Bound states of a network with six attractive vertices and two leads

The wires are AB, BD, CF, FG of length 1; EH, GI of length 2; AC, BE, CD, EI, GH of length 3. Half-infinite leads start at B and G. A continuous ψ has the energy ∫ψ′² + Σαψ(vertex)², with α = −1/2 at C, D, F, G, H and I; α = 0 at B and E; α = 1 at A. Count the levels λ = −κ² below the continuum, and bound them.

Bounds on λ and κ are rounded outwards (lower ones down, upper ones up), and for the supersolution κ coth κℓ is rounded down and κ/sinh κℓ up. Percentages and factors come from the printed bounds, and are rounded up.

For given vertex values, named after the vertices, the least energy is approached with ψ linear on the wires and nearly constant on the leads:

7A²/3 + 7B²/3 + 7C²/6 + 5D²/6 + 7E²/6 + 3F²/2 + 4G²/3 + H²/3 + I²/3 − 2AB − 2AC/3 − 2BD − 2BE/3 − 2CD/3 − 2CF − EH − 2EI/3 − 2FG − 2GH/3 − GI
= (7/3)(A − 3B/7 − C/7)² + (5/6)(D − 6B/5 − 2C/5)² + (74/105)(B − 57C/74 − 35E/74)² + (21/37)(C − 19E/42 − 37F/21)² − (11/42)(F + 19E/11 + 42G/11)² + (1/3)(H − 3E/2 − G)² + (61/66)(E + 81G/61 − 22I/61)² + (389/122)(G − 7I/389)² + (165/778)I².

With one negative square, there is exactly one negative level.

Cutting every wire at its midpoint lowers all levels, and forcing ψ = 0 at a vertex's neighbours raises the lowest. Either way, each attractive vertex is left at the centre of a star, whose κ solves one equation.

vertex | cut star | pinned star
C | κ[tanh(κ/2) + 2 tanh(3κ/2)] = 1/2, κ ≤ 0.397 | unbound: Σ1/ℓ = 5/3 ≥ 1/2
D | κ[tanh(κ/2) + tanh(3κ/2)] = 1/2, κ ≤ 0.538 | unbound: Σ1/ℓ = 4/3 ≥ 1/2
F | κ[2 tanh(κ/2)] = 1/2, κ ≤ 0.723 | unbound: Σ1/ℓ = 2 ≥ 1/2
G | κ[1 + tanh(κ/2) + tanh(κ) + tanh(3κ/2)] = 1/2, κ ≤ 0.278 | unbound: Σ1/ℓ = 11/6 ≥ 1/2
H, I | κ[tanh(κ) + tanh(3κ/2)] = 1/2, κ ≤ 0.475 | unbound: Σ1/ℓ = 5/6 ≥ 1/2

So λ₁ ≥ −0.523. No pinned star binds, though the network does.

For given vertex values, the least energy plus κ²∫ψ² is a quadratic form. Its matrix Q has the diagonal α + κ×(leads) + Σκ coth κℓ and the off-diagonals −κ/sinh κℓ. At κ = 0.38, (κ coth κℓ, κ/sinh κℓ) is (1.047, 0.977) for ℓ = 1; (0.592, 0.455) for ℓ = 2; (0.466, 0.271) for ℓ = 3. Rounded down and applied to (5, 7, 19, 12, 11, 24, 20, 19, 22), Q gives

A: 2.513×5 − 0.977×7 − 0.271×19 = 0.577
B: 2.940×7 − 0.977×(5 + 12) − 0.271×11 = 0.99
C: 1.479×19 − 0.271×(5 + 12) − 0.977×24 = 0.046
D: 1.013×12 − 0.977×7 − 0.271×19 = 0.168
E: 1.524×11 − 0.271×(7 + 22) − 0.455×19 = 0.26
F: 1.594×24 − 0.977×(19 + 20) = 0.153
G: 1.985×20 − 0.977×24 − 0.271×19 − 0.455×22 = 1.093
H: 0.558×19 − 0.455×11 − 0.271×20 = 0.177
I: 0.558×22 − 0.271×11 − 0.455×20 = 0.195

Such a positive vector with no negative row (a supersolution) makes Q positive semidefinite, so λ₁ ≥ −0.1444. In general Q has one negative pivot for each level below −κ². Take the pivots from A to I.

At κ = 0.368 they are 2.50, 2.53, 1.43, 0.557, 1.45, 0.834, 0.813, 0.297, 0.0048, and at 0.367 the negative one is I's −0.0037, so −0.13543 ≤ λ₁ ≤ −0.13468.

Against that upper bound, κ² of the deepest cut star overstates the binding energy by at most a factor of 3.9, and the supersolution, with κ set just above the numerical ground state's, overstates it by at most 7.3%.

With R the inverse of the zero-energy form's matrix, changing one α by −1/Rᵥᵥ makes that form singular, and a level passes through zero.

vertex | α | Rᵥᵥ | the count becomes
A | 1 | 361/264 | 2 for α < 97/361 ≈ 0.269
B | 0 | 2.804 | 2 for α < about −0.357
C | −1/2 | 5.215 | 2 for α < about −0.692
D | −1/2 | 565/66 | 2 for α < about −0.617
E | 0 | 358/165 | 2 for α < −165/358 ≈ −0.461
F | −1/2 | 32/15 | 2 for α < −31/32 ≈ −0.969
G | −1/2 | 52/165 | 2 for α < −191/52 ≈ −3.67
H | −1/2 | 211/30 | 2 for α < −271/422 ≈ −0.642
I | −1/2 | 778/165 | 2 for α < −277/389 ≈ −0.712